A particle in a polyomino of 15 squares with three partitions

A B C D E
F G H I J
K L M N O

A to O are unit squares. Walls of zero thickness stand between H and M, between I and N and between L and M. Bound the lowest eigenvalue λ of the continuum −∇² in the lettered region, with ψ = 0 on its walls. Is the five-point finite-difference eigenvalue a bound here?

Bounds are rounded outwards (lower ones down, upper ones up). Gaps and percentages come from the printed bounds.

Enlarging the region lowers λ, so the enclosing 5×3 box gives λ ≥ π²(1/25 + 1/9) ≥ 1.491. Rounding it into a disc of the same area 15 also lowers it (Faber–Krahn), so λ ≥ 2.4048²π/15 ≥ 1.211. Along a wall-to-wall chord of length ℓ, the kinetic energy is at least π²/ℓ² per unit probability. Summed over the axis-parallel chords through a point, 1/ℓ² is 1/25 + 1/9 = 34/225 in A, B, E, F, G and J; 1/9 + 1/9 = 2/9 in O; 1/25 + 1/4 = 29/100 in C, D, H and I; 1/9 + 1/4 = 13/36 in K and L; 1/9 + 1 = 10/9 in M and N. So λ ≥ 34π²/225 ≥ 1.491.

The inscribed 5×2 rectangle ABCDEFGHIJ gives λ ≤ 29π²/100 ≤ 2.863. A better trial state mixes the normalized ground states of two rectangles, each extended by zero: u₁ on ABCDEFGHIJ (5×2, level 2.863) and u₂ on ABFGKL (2×3, level 3.565). Where they overlap, (∫uᵢuⱼ, ∫∇uᵢ·∇uⱼ) is (0.369, 0.551) for u₁u₂. These are rounded to the safe side, and ψ = 2u₁ + u₂ has ∫ψ² ≥ 6.476 and ∫|∇ψ|² ≤ 17.221, so λ ≤ 2.660.

Hersch's method gives each shared edge its own number p, and adds p∫ψ² over that edge to the energy on one side and −p∫ψ² on the other, which changes nothing in total. Each square then separates into intervals with these Robin coefficients at their ends (∞ at walls), and λ is at least the lowest square's level. The table gives each interval's two coefficients and its ground state, with rounded constants and coordinates measured within the square, and adds up the exact levels, each rounded down.

square | x ends: ground state | y ends: ground state | level ≥
A | (∞, −0.63): sin(1.02x) | (−0.51, ∞): sin(1.15(1−y)) | 1.031 + 1.333 = 2.364
B | (0.63, 0.14): cos(0.822x − 0.65) | (−0.36, ∞): sin(1.30(1−y)) | 0.676 + 1.692 = 2.368
C | (−0.14, 0.52): cos(0.522x + 0.26) | (−0.18, ∞): sin(1.45(1−y)) | 0.272 + 2.093 = 2.365
D | (−0.52, 0.97): sinh(0.218(1−x) + 0.23) | (−0.03, ∞): sin(1.55(1−y)) | −0.048 + 2.407 = 2.359
E | (−0.97, ∞): sin(0.299(1−x)) | (−0.09, ∞): sin(1.51(1−y)) | 0.089 + 2.284 = 2.373
F | (∞, −0.52): sin(1.14x) | (0.65, 0.51): cos(1.03y − 0.56) | 1.309 + 1.052 = 2.361
G | (0.52, 0.61): cos(1.01x − 0.47) | (1.31, 0.36): cos(1.15y − 0.85) | 1.029 + 1.327 = 2.356
H | (−0.61, 0.48): cosh(0.664(1−x) + 0.91) | (∞, 0.18): sin(1.68y) | −0.442 + 2.814 = 2.372
I | (−0.48, 0.6): sinh(0.402(1−x) + 0.81) | (∞, 0.03): sin(1.59y) | −0.162 + 2.527 = 2.365
J | (−0.6, ∞): sin(1.05(1−x)) | (1.95, 0.09): sin(1.13y + 0.52) | 1.108 + 1.269 = 2.377
K | (∞, −0.49): sin(1.18x) | (∞, −0.65): sin(0.990y) | 1.382 + 0.979 = 2.361
L | (0.49, ∞): sin(1.83(1−x)) | (∞, −1.31): sinh(0.995y) | 3.356 − 0.990 = 2.366
M | (∞, −2.76): sinh(2.74x) | (∞, ∞): sin(πy) | −7.491 + 9.869 = 2.378
N | (2.76, −2.74): sinh(2.74x + 2.8) | (∞, ∞): sin(πy) | −7.508 + 9.869 = 2.361
O | (2.74, ∞): sin(2.42(1−x)) | (∞, −1.95): sinh(1.86y) | 5.848 − 3.450 = 2.398

Hence λ ≥ 2.356, set by G. Subdividing tightens this. Each row below uses the optimal p on its grid for the lower bound, and Rayleigh–Ritz with piecewise biquadratic functions for the upper one. Graded parts grow as 1:3:5:… from both ends.

parts per side | numbers p | functions | lower | upper | gap/upper | time
1 | 19 | 39 | 2.364 | 2.497 | 5.3% | 9 ms
2 equal | 98 | 197 | 2.414 | 2.478 | 2.6% | 20 ms
4 equal | 436 | 873 | 2.443 | 2.473 | 1.2% | 50 ms
8 equal | 1832 | 3665 | 2.457 | 2.471 | 0.57% | 0.2 s
8 graded | 1832 | 3665 | 2.4625 | 2.4694 | 0.28% | 0.2 s
16 graded | 7504 | 15009 | 2.4671 | 2.4691 | 0.081% | 1.1 s

The certificate's 2.356 closes 88% of the gap between the chords' 1.491 and the upper bound 2.4691.

On a box, the five-point Laplacian always underestimates λ. On this region it gives, in floating point:

spacing | inner points | eigenvalue | verdict
1/2 | 39 | 2.4562 | too low
1/3 | 103 | 2.4760 | too high
1/4 | 197 | 2.4791 | too high
1/6 | 475 | 2.4784 | too high
1/8 | 873 | 2.4767 | too high
1/12 | 2029 | 2.4744 | too high
1/16 | 3665 | 2.4731 | too high
1/24 | 8377 | 2.4716 | too high

It errs on both sides, so it is no bound of either kind.